From D towards DQG, one inequality at a time: the methaniminium ion (H₂CNH₂⁺) with C–N at 2.6 Å, (8e, 8o)

The model geometry is planar C2v, with these bond lengths in Å: C–N 1.28; C–H1, C–H2 1.09; N–H3, N–H4 1.02. Angles: H1–C–N 120°, H3–N–C 122°. From there C–N is set to 2.6 Å, the pieces moving rigidly. H is the Coulomb Hamiltonian of 8 electrons in the 8 natural orbitals of a ¹A₁ CASSCF/def2-SVP solution, with 4 inner orbitals (3 a₁, 1 b₂) kept full. This finite model is defined by its integrals in double precision, and its lower bounds say nothing about the continuum.

Orbitals (C2v labels; main atomic weights):
1 (a₁): σ(C–H); C 2s 53%, H1/H2 1s 39%
2 (b₂): σ(C–H); C 2p 59%, H1/H2 1s 40%
3 (a₁): σ(C–N); N 2p 58%, C 2p 21%
4 (b₁): π(C–N); N 2p 54%, C 2p 46%
5 (b₁): π*(C–N); C 2p 54%, N 2p 46%
6 (a₁): σ*(C–N); C 2p 55%, N 2p 21%
7 (b₂): σ*(C–H); H1/H2 1s 58%, C 2p 39%
8 (a₁): σ*(C–H); H1/H2 1s 53%, C 2s 28%

The determinant Φ with occupations |22220000⟩ lies at −93.8275 hartree. E is H's lowest singlet eigenvalue, in millihartree (mEh) from there, and −E will be called the correlation energy. Starting from the D lower bound, how much does each short violated inequality of type Q or G buy?

Energy bounds are rounded outwards (lower ones down, upper ones up). The gaps and percentages that follow come from the printed numbers.

⟨H⟩ is linear in the one- and two-electron density matrices (the moments), so its minimum under conditions that every state obeys is a lower bound, here certified in interval arithmetic. The minimizing moments are called the optimum. With annihilators a, occupations n = a†a and their total N, ⟨B†B⟩ ≥ 0 for any linear combination B of monomials aa (D), a†a† (Q) or a†a (G). The moments are spin-invariant, and obey the sum rules ⟨X(N − 8)⟩ = ⟨XS_z⟩ = 0 for X = 1 or a†a.

Full CI (492 ¹A₁ functions) gives a state Ψ with the leading weights |22220000⟩ 0.522, |22202000⟩ 0.314, |22111100⟩ 0.069, |22020200⟩ 0.038, |22002200⟩ 0.028, |12211001⟩ 0.0037 and occupations 1.979, 1.974, 1.790, 1.222, 0.777, 0.216, 0.021, 0.021. With such a weight, Φ may lie well above the Hartree–Fock determinant, which would make relative gaps look smaller. Ψ proves E ≤ −304.8 and is numerically exact, so a lower bound's gap to that is its own slack. D gives E ≥ −5248.7, a gap of 1622% of the correlation energy, and DQG gives E ≥ −337.7 (11%, in 0.3 s). Each step below finds a few monomials that expose a violation in the last optimum, imposes the condition on all their combinations (a small block of its matrix), and minimizes again. Progress is given as a share of the way from D to DQG. Moments are uncertified, and those of the D optimum include the occupations 3.772, 0.000, 2.971, 0.002, 0.002, 1.043, 0.000, 0.210.

Step 1. The optimum violates G on orbitals 1 [σ(C–H)] and 3 [σ(C–N)]. For B = a†₁↑a₃↓, B†B = (1−n₁↑)n₃↓ = n₃↓ − n₁↑n₃↓ has the mean 0.009 in Ψ, but −4.103 in that optimum. Then E ≥ −4796.7, up by 452.0, and 9.2% of the way.

Step 2. The optimum violates G on orbitals 1 [σ(C–H)] and 4 [π(C–N)]. For B = a†₁↑a₄↓, B†B = (1−n₁↑)n₄↓ = n₄↓ − n₁↑n₄↓ has the mean 0.005 in Ψ, but −2.983 in that optimum. Then E ≥ −4356.6, up by 440.1, and 18% of the way.

Step 3. The optimum violates G on orbitals 2 [σ(C–H)] and 3 [σ(C–N)]. For B = a†₃↑a₂↓, B†B = n₂↓(1−n₃↑) = n₂↓ − n₂↓n₃↑ has the mean 0.103 in Ψ, but −2.612 in that optimum. Then E ≥ −4115.9, up by 240.7, and 23% of the way.

Step 4. The optimum violates Q on orbital 2 [σ(C–H)]. For B = a†₂↑a†₂↓, B†B = (1−n₂↑)(1−n₂↓) = 1 − n₂↑ − n₂↓ + n₂↑n₂↓ has the mean 0.008 in Ψ, but −1.379 in that optimum. Then E ≥ −3952.2, up by 163.7, and 26% of the way.

Step 5. The optimum violates G on orbitals 1 [σ(C–H)] and 5 [π*(C–N)]. For B = a†₁↑a₅↓, B†B = (1−n₁↑)n₅↓ = n₅↓ − n₁↑n₅↓ has the mean 0.004 in Ψ, but −0.757 in that optimum. Then E ≥ −3892.3, up by 59.9, and 28% of the way.

Step 6. The optimum violates G on orbitals 3 [σ(C–N)], 4 [π(C–N)] and 5 [π*(C–N)]. Take B₁ = a†₃↑a₅↓ and B₂ = a†₃↑a₄↓.
rounded mean of | Ψ | after step 5
B₁†B₁ = (1−n₃↑)n₅↓ = n₅↓ − n₃↑n₅↓ | 0.040 | −0.196
B₂†B₂ = (1−n₃↑)n₄↓ = n₄↓ − n₃↑n₄↓ | 0.042 | −0.199
B₁†B₂ = (1 − n₃↑)a†₅↓a₄↓ | 0.001 | 0.915
The last column's −0.199 for B₂ is already impossible, and the cross term makes it worse. For B = B₁ − B₂, ⟨B†B⟩ = −0.196 − 0.199 − 2×0.915 = −2.225, against 0.080 in Ψ. Then E ≥ −3782.2, up by 110.1, and 30% of the way.

Step 7. The optimum violates G on orbitals 1 [σ(C–H)], 4 [π(C–N)] and 5 [π*(C–N)]. Take B₁ = a†₅↑a₁↓ and B₂ = a†₄↑a₁↓.
rounded mean of | Ψ | after step 6
B₁†B₁ = n₁↓(1−n₅↑) = n₁↓ − n₁↓n₅↑ | 0.605 | −0.042
B₂†B₂ = n₁↓(1−n₄↑) = n₁↓ − n₁↓n₄↑ | 0.384 | −0.088
B₁†B₂ = −n₁↓a†₄↑a₅↑ | 0.000 | −0.827
The last column's −0.088 for B₂ is already impossible, and the cross term makes it worse. For B = B₁ + B₂, ⟨B†B⟩ = −0.042 − 0.088 − 2×0.827 = −1.784, against 0.989 in Ψ. Then E ≥ −3741.4, up by 40.8, and 31% of the way.

Step 8. The optimum violates G on orbitals 1 [σ(C–H)] and 6 [σ*(C–N)]. For B = a†₁↑a₆↓, B†B = (1−n₁↑)n₆↓ = n₆↓ − n₁↑n₆↓ has the mean 0.002 in Ψ, but −0.880 in that optimum. Then E ≥ −3585.8, up by 155.6, and 34% of the way.

Step 9. The optimum violates G on orbitals 1, 2 [σ(C–H)]. Take B₁ = a†₁↑a₂↑ and B₂ = a†₂↓a₁↓.
rounded mean of | Ψ | after step 8
B₁†B₁ = (1−n₁↑)n₂↑ = n₂↑ − n₁↑n₂↑ | 0.010 | 0.035
B₂†B₂ = n₁↓(1−n₂↓) = n₁↓ − n₁↓n₂↓ | 0.013 | −0.010
B₁†B₂ = a†₂↑a₁↑a†₂↓a₁↓ = a†₂↑a†₂↓a₁↓a₁↑ | 0.004 | −0.835
The last column's −0.010 for B₂ is already impossible, and the cross term makes it worse. For B = B₁ + B₂, ⟨B†B⟩ = 0.035 − 0.010 − 2×0.835 = −1.645, against 0.031 in Ψ. Then E ≥ −3548.8, up by 37.0, and 35% of the way.

Step 10. The optimum violates G on orbitals 2 [σ(C–H)], 3 [σ(C–N)] and 6 [σ*(C–N)]. Take B₁ = a†₃↑a₂↓ and B₂ = a†₆↑a₂↓.
rounded mean of | Ψ | after step 9
B₁†B₁ = n₂↓(1−n₃↑) = n₂↓ − n₂↓n₃↑ | 0.103 | 0.000
B₂†B₂ = n₂↓(1−n₆↑) = n₂↓ − n₂↓n₆↑ | 0.882 | −0.117
B₁†B₂ = −n₂↓a†₆↑a₃↑ | 0.000 | −0.758
The last column's −0.117 for B₂ is already impossible, and the cross term makes it worse. For B = B₁ + B₂, ⟨B†B⟩ = 0.000 − 0.117 − 2×0.758 = −1.633, against 0.985 in Ψ. Then E ≥ −3429.7, up by 119.1, and 37% of the way.

Some later steps, taken in the same way:
step | type | the block's lowest eigenvalue | E ≥ | of the way | gap over −E
15 | Q | −0.59 | −2963.8 | 47% | 872%
20 | G | −0.30 | −2629.0 | 53% | 763%
30 | Q | −0.25 | −2512.9 | 56% | 724%
40 | Q | −0.17 | −2385.4 | 58% | 683%

At step 10, withdrawing the block of step 1, 2, 3, 4, 5, 6, 7, 8, 9 or 10 would cost 1155.3, under 0.1, under 0.1, 457.0, under 0.1, 186.6, 284.8, 259.4, 60.8 or 119.1 mEh. After step 40, the whole matrices still have an eigenvalue of −0.60 in Q and −2.6 in G.